8 to 34 fermions held together by a Yukawa potential in two dimensions

N identical fermions move in the two-dimensional continuum at zero total momentum, with H = Σpᵢ²/2m + Σv(rᵢⱼ) over all pairs and v(r) = −exp(−0.05r)/r. Units are ħ = m = 1. They have three spin states. Bound the bottom E of the spectrum when these hold 3 + 3 + 2, 4 + 4 + 4, 10 + 10 + 9 or 12 + 11 + 11 particles.

Bounds are rounded outwards (lower ones down, upper ones up), with each boson energy in the summary rounded up. Gaps come from the printed numbers.

Pairs. At zero total momentum H is the sum over pairs of ap² + v with a = 2/N (Hall–Post), so an even pair is above that operator's lowest even level, and an odd pair above its lowest odd one (0 if there is none). Even pairs outnumber odd ones by at most Σ(column − row) over the Young diagram whose columns are the spin populations.
Stars. H is also half the sum, over each choice of a central particle, of the others moving independently around it in ap² + v with a = 1/(N − 1) (Lévy-Leblond). They must fill its levels by Pauli's rule. Let Fₙ be the sum of the lowest n states; labels such as 1p count the levels within a partial wave. A spin state with n particles then contributes [(N − n)Fₙ + nFₙ₋₁]/2.
Upper bounds come from determinants of oscillator orbitals, the lowest being exp(−r²/2s), filled in the order x, y, xx, xy, …. With Q quanta, their internal kinetic energy is (Q + (N − 1))/2s, and their potential energy is a sum of Talmi integrals Iₖ, the means of v in the densities r²ᵏ exp(−r²/2s). As v is concave in r², any tangent α + λr² lies above it, and that solvable problem bounds E from the same side (envelope theory).

N = 3 + 3 + 2. At a = 1/4 the even and odd levels are at least −3.951 and −0.397. The diagram gives 0, so at least 14 of the 28 pairs are odd, and E ≥ 14 × (−3.951) + 14 × (−0.397) ≥ −60.9. At a = 1/7 the lowest states are at or above −6.951 (1s), −0.730 (2s) and −0.729 (1p ×2), so E ≥ 5 F₃ + 6 F₂ + F₁ = 5 × (−8.410) + 6 × (−7.681) + 1 × (−6.951) ≥ −95.1. The determinant has Q = 5 and ⟨H⟩ = 6/s + 12I₀ + 12I₁ + 4I₂. At s = 0.241, I₀, I₁, … ≈ −2.504, −1.228, −0.9088, so ⟨H⟩ ≈ 24.9 − 48.4 and E ≤ −23.5. The tangent at r = 1.47 has α ≈ −0.9713 and λ ≈ 0.1570, so E ≤ 28α + 12√(16λ) ≤ −8.1.

N = 4 + 4 + 4. At a = 1/6 the even and odd levels are at least −5.951 and −0.618. The diagram gives −6, so at least 36 of the 66 pairs are odd, and E ≥ 30 × (−5.951) + 36 × (−0.618) ≥ −200.8. At a = 1/11 the lowest states are at or above −10.951 (1s), −1.174 (2s) and −1.173 (1p ×2), so E ≥ 12 F₄ + 6 F₃ = 12 × (−14.471) + 6 × (−13.298) ≥ −253.5. The determinant has Q = 12 and ⟨H⟩ = 11.5/s + (1467/64)I₀ + (465/16)I₁ + (129/32)I₂ + (81/16)I₃ + (315/64)I₄. At s = 0.192, I₀, I₁, … ≈ −2.811, −1.381, −1.024, −0.8453, −0.7338, so ⟨H⟩ ≈ 59.90 − 116.59 and E ≤ −56.6. The tangent at r = 1.46 has α ≈ −0.9783 and λ ≈ 0.1603, so E ≤ 66α + 23√(24λ) ≤ −19.4.

N = 10 + 10 + 9. At a = 2/29 the even and odd levels are at least −14.46 and −1.57. The diagram gives −98, so at least 252 of the 406 pairs are odd, and E ≥ 154 × (−14.46) + 252 × (−1.57) ≥ −2623. At a = 1/28 the lowest states are at or above −27.96 (1s), −3.07 (2s, 1p ×2), −1.08 (3s, 2p ×2, 1d ×2) and −0.53 (4s), so E ≥ 19 F₁₀ + 20 F₉ + 4.5 F₈ = 19 × (−43.10) + 20 × (−42.57) + 4.5 × (−41.49) ≥ −1858. The determinant has Q = 57 and ⟨H⟩ = 42.5/s + ⟨V⟩. At s = 0.104, ⟨H⟩ ≈ 409 − 797 and E ≤ −388. The tangent at r = 1.27 has α ≈ −1.132 and λ ≈ 0.2436, so E ≤ 406α + 85√(58λ) ≤ −140.

N = 12 + 11 + 11. At a = 1/17 the even and odd levels are at least −16.96 and −1.84. The diagram gives −143, so at least 352 of the 561 pairs are odd, and E ≥ 209 × (−16.96) + 352 × (−1.84) ≥ −4193. At a = 1/33 the lowest states are at or above −32.96 (1s), −3.62 (2s, 1p ×2), −1.28 (3s, 2p ×2, 1d ×2) and −0.63 (4s, 3p ×2), so E ≥ 11 F₁₂ + 29 F₁₁ + 11 F₁₀ = 11 × (−52.11) + 29 × (−51.48) + 11 × (−50.85) ≥ −2626. The determinant has Q = 76 and ⟨H⟩ = 54.5/s + ⟨V⟩. At s = 0.0964, ⟨H⟩ ≈ 565 − 1103 and E ≤ −538. The tangent at r = 1.29 has α ≈ −1.114 and λ ≈ 0.2325, so E ≤ 561α + 109√(68λ) ≤ −191.

Summary. The first bound puts every pair in the even level. The gap is between the best lower bound and the upper one, relative to the size of the lower bound.
N | no Pauli rule | parity | stars | upper bound | gap
3 + 3 + 2 | −110.7 | −60.9 | −95.1 | −23.5 | 61% (parity)
4 + 4 + 4 | −392.8 | −200.8 | −253.5 | −56.6 | 72% (parity)
10 + 10 + 9 | −5871 | −2623 | −1858 | −388 | 79% (stars)
12 + 11 + 11 | −9515 | −4193 | −2626 | −538 | 80% (stars)
Subtracting the energy of a Gaussian state of as many bosons proves that antisymmetry costs at least −60.9 + 86.5 = 25.6 for N = 8, −200.8 + 307.7 = 106.9 for N = 12, −1858 + 4603 = 2745 for N = 29 and −2626 + 7462 = 4836 for N = 34.